Quenched free energy of a disordered monomer–dimer gas on a ladder

Dimers cover bonds of an infinite two-leg ladder without sharing sites. A step adds a rung, with weight u for a dimer on it, and x for each dimer from it to the next rung. Steps are independently of type A with (x, u) = (6, 2) or B with (x, u) = (1, 4), with probabilities 2/3 and 1/3. Bound γ = lim ⟨ln Z⟩/N = −βf per step.

Bounds are rounded outwards (lower ones down, upper ones up), as are the least and greatest ratios below. Gaps come from the printed numbers.

The state is the number of dimers that reach forward, 0, 1 or 2. From the old state (row) to the new (column), the transfer matrices are A = [3 12 36; 1 6 0; 1 0 0] and B = [5 2 1; 1 1 0; 1 0 0].

By Jensen, averaging Z itself bounds γ from above: (2/3)A + (1/3)B = [11 26 73; 3 13 0; 3 0 0]/3 has the characteristic polynomial 9λ³ − 72λ² − 154λ + 949 and top eigenvalue 8.5599, so γ ≤ 2.1471. Multiplying each type's matrix by some c > 0 only adds ⟨ln c⟩ to γ, but can improve this annealed bound (Morita). Annealing shifts the types' frequencies to 0.765 and 0.235, and c = (3, 5) counters that. It gives [43 82 221; 11 41 0; 11 0 0]/3, with eigenvalue 29.6875, and subtracting (2/3) ln 3 + (1/3) ln 5 leaves γ ≤ 2.1219. Such weights on runs of 2, 3 and 4 steps give 2.12129, 2.121035 and 2.1210125. From below, ln Z is convex in the entries' logarithms, so each entry may be replaced by its geometric mean: [3.5569 6.6039 10.903; 1 3.3019 0; 1 0 0] has eigenvalue 6.9418, and γ ≥ 1.9375.

End the product of matrices with the column e = (4, 1, 1), which doesn't change γ. A step M after the k steps W multiplies Z by a weighted mean of the ratios of WMe's components to We's, whatever came earlier. So the mean logarithms of the least and greatest ratio bound γ.
k = 0: Ae = (60, 10, 4): 4 to 15; Be = (23, 5, 4): 4 to 23/4. So ln 4 ≤ γ ≤ (2/3) ln 15 + (1/3) ln(23/4), or 1.386 ≤ γ ≤ 2.389.
k = 1: AAe = (444, 120, 60): 37/5 to 15; ABe = (273, 53, 23): 91/20 to 23/4; BAe = (324, 70, 60): 14 to 15; BBe = (129, 28, 23): 28/5 to 23/4. So (4/9) ln(37/5) + (2/9) ln(91/20) + (2/9) ln 14 + (1/9) ln(28/5) ≤ γ ≤ (2/3) ln 15 + (1/3) ln(23/4), or 2.004 ≤ γ ≤ 2.389.
k = 2: AAAe = (4932, 1164, 444): 37/5 to 411/37; AABe = (2283, 591, 273): 91/20 to 761/148; ABAe = (3972, 744, 324): 744/53 to 1324/91; ABBe = (1551, 297, 129): 297/53 to 517/91; BAAe = (2520, 564, 444): 37/5 to 282/35; BABe = (1494, 326, 273): 91/20 to 163/35; BBAe = (1820, 394, 324): 197/14 to 14.109; BBBe = (724, 157, 129): 157/28 to 724/129. The unrounded ratios give 2.004 ≤ γ ≤ 2.165.
k = 3: AAAAe = (44748, 11916, 4932): 9.072 to 411/37; AAABe = (23769, 5829, 2283): 4.819 to 761/148; AABAe = (32508, 8436, 3972): 14.239 to 1324/91; AABBe = (12861, 3333, 1551): 5.633 to 517/91; ABAAe = (30312, 5904, 2520): 7.631 to 246/31; ABABe = (18222, 3450, 1494): 4.587 to 575/124; ABBAe = (21852, 4184, 1820): 14.087 to 14.109; ABBBe = (8700, 1666, 724): 5.609 to 724/129; BAAAe = (27432, 6096, 4932): 508/47 to 411/37; BAABe = (12870, 2874, 2283): 479/94 to 761/148; BABAe = (21672, 4716, 3972): 14.466 to 1324/91; BABBe = (8478, 1848, 1551): 924/163 to 517/91; BBAAe = (14172, 3084, 2520): 70/9 to 7.828; BBABe = (8395, 1820, 1494): 83/18 to 910/197; BBBAe = (10212, 2214, 1820): 14.101 to 14.109; BBBBe = (4063, 881, 724): 881/157 to 724/129. The unrounded ratios give 2.103 ≤ γ ≤ 2.161.

Gaps are relative to the plain annealed bound's excess over the last row's midpoint, 0.0261.
k | sequences | γ ≥ | γ ≤ | gap | time
3 | 16 | 2.103 | 2.161 | 222% | <0.01 s
4 | 32 | 2.104 | 2.128 | 92% | <0.01 s
5 | 64 | 2.1185 | 2.1268 | 32% | <0.01 s
6 | 128 | 2.1187 | 2.1220 | 13% | <0.01 s
7 | 256 | 2.1206 | 2.1219 | 5.0% | <0.01 s
8 | 512 | 2.12068 | 2.12113 | 1.7% | <0.01 s
10 | 2,048 | 2.120959 | 2.121021 | 0.24% | 0.01 s
12 | 8,192 | 2.1209972 | 2.1210057 | 0.033% | 0.05 s
14 | 32,768 | 2.1210024 | 2.1210036 | 0.0046% | 0.2 s
16 | 131,072 | 2.12100310 | 2.12100327 | 0.00065% | 0.8 s

The periodic chain ABA = [210 864 2268; 42 180 396; 18 72 180] grows at 2.1127 per step, below γ. Long pure stretches, with eigenvalues 9.8142 and 5.6119, give 2.0975, below γ.